Jaynes–Cummings–Hubbard model on the sawtooth chain at filling 1

Each site of the infinite sawtooth chain (a base chain of A sites, with a tip B joined to both ends of each base bond) holds any number of photons a, and one two-level atom with lowering operator σ, so that n = a†a + σ†σ counts excitations. An A site (1/2 of all) has 2 tip bonds and 2 base bonds, and a B site has 2 tip bonds.
H = −Σ_tip K_ij − 2 Σ_base K_ij + Σ u_i, with K_ij = a_i†a_j + h.c. and u = −30(a†σ + σ†a).
Bound e, the lowest energy per site at mean density ⟨n⟩ = 1.

Bounds and percentage ranges are rounded outwards (lower ends down, upper ends up). Gaps and other percentages come from the printed numbers.

Anderson's bound writes H as a sum of overlapping cluster Hamiltonians h, each at least its lowest level. A chemical potential handles the density: replacing u by v = u + 22n shifts e by 22. Each h conserves N = Σ n, so small N can be diagonalized (levels at or near the minimum are rounded down, to certified floors). For the tail of large N, h is bounded by a sum of one-site floors, since ±K_ij ≤ n_i + n_j, and a tangent to the lower polariton, −30√n, gives u ≥ −45/2 − 10n.
A tip bond, from A to B, has h = −K₁₂ + (1/6)v₁ + ½v₂. For N = 0…5 the lowest levels are 0, −4.11, −5.577, −4.486, −2.922, −1.094, and none is below 0.912 from there to N = 9. For whole n the floor is n − 3.75 ≥ n − 3.75 on A and 5n − 11.25 ≥ n − 11.25 on B, so h ≥ N − 15, which is at least −5 from N = 10 on.
A base bond has h = −2K₁₂ + (1/3)(v₁ + v₂). For N = 0…4 the lowest levels are 0, −3.717, −6.2292, −5.597, −4.174. For whole n the floor is 2n − 7.5 ≥ 2n − 7.5 on each end, so h ≥ 2N − 15, which is at least −5 from N = 5 on.
So e ≥ −22 − 5.577 + 1/2 × (−6.2292) ≥ −30.692.

Trial states bound e from above. The best Gutzwiller product of one-site states that was found has probabilities P(0), P(1), … ≈ 0.004, 0.992, 0.004, <0.001, … with |⟨a⟩| = 0.12 and |⟨σ⟩| = 0.07 on A, and 0.001, 0.999, <0.001, … with |⟨a⟩| = 0.05 and |⟨σ⟩| = 0.03 on B. From its unrounded amplitudes, on-site energy −29.961 and hopping −0.039 give e ≤ −30.000. Products of clusters of 2 and 1 sites, holding 1/2 of the base bonds, give −30.082. A pair gas starts from n = 1 everywhere, each site in its lowest state, with energy −30. Exciting a bond to the normalized first-order correction to its two sites costs Δ = 300/17, with matrix element τ = 1.213 and 2.425 on tip and base bonds. Let ψ be the square root of a distribution that excites disjoint bonds with weight y² each, y = 0.066 and 0.13. As ψ ≥ 0 and no off-diagonal element of H is positive, other hops can be dropped, and a bond that is excited with probability w adds at most w(Δ − 2τ/y). The monomer–dimer recursion gives w ≥ 0.004164 and 0.01582. With 1 and 1/2 bonds per site that adds at most −0.235, so e ≤ −30.235. Matrix-product states of bond dimension 2, 4, 8 and 12 give −30.155, −30.289, −30.289 and −30.289.

In the table, a cluster's bonds first have equal weights within a class, each with its share of its ends. Then each u, n and bond gets its own weight. The chemical potential is optimized for every entry. Sectors up to the listed N are certified one by one, on symmetric states, which hold the lowest level by Perron–Frobenius. An asterisk means that the tail's floor is reached, so a higher N could do better. Gaps from the reweighted bounds to −30.289 are relative to T = 0.634, the size of the hopping energy in the matrix-product state.
clusters | sites | N ≤ | states in the largest sector | e ≥ (equal) | e ≥ (reweighted) | gap | seconds
bonds | 2, 2 | 18 | 72 | −30.692 | −30.646* | 56% | 0.4
pairs of adjacent bonds of one class | 3, 3, 3 | 33 | 2212 | −30.519 | −30.426* | 22% | 9
triangles | 3 | 16 | 529 | −30.494 | −30.494 | 32% | 0.2

For the pairs of adjacent bonds of one class, leaving the weights of n, of u or of the bonds unoptimized gives −30.493, −30.515 or −30.463. With all weights free, also making equivalent sites agree on every P(n) up to n = 4 gives −30.420. Thus −30.420 ≤ e ≤ −30.289, and the Gutzwiller bound is too high by 45% to 67% of T.

With the hopping scaled by s, using reweighted triangles:
s | e ≥ | Gutzwiller e ≤
1/4 | −30.029 | −30.000
1/2 | −30.119 | −30.000
3/4 | −30.274 | −30.000
5/4 | −30.779 | −30.114
3/2 | −31.126 | −30.385
2 | −32.008 | −31.244
As e is concave in s, the true hopping energy at s = 1 is at least (−31.126 + 30.289)/0.5 = −1.674 and at most (−30.289 + 30.029)/0.75 < −0.346.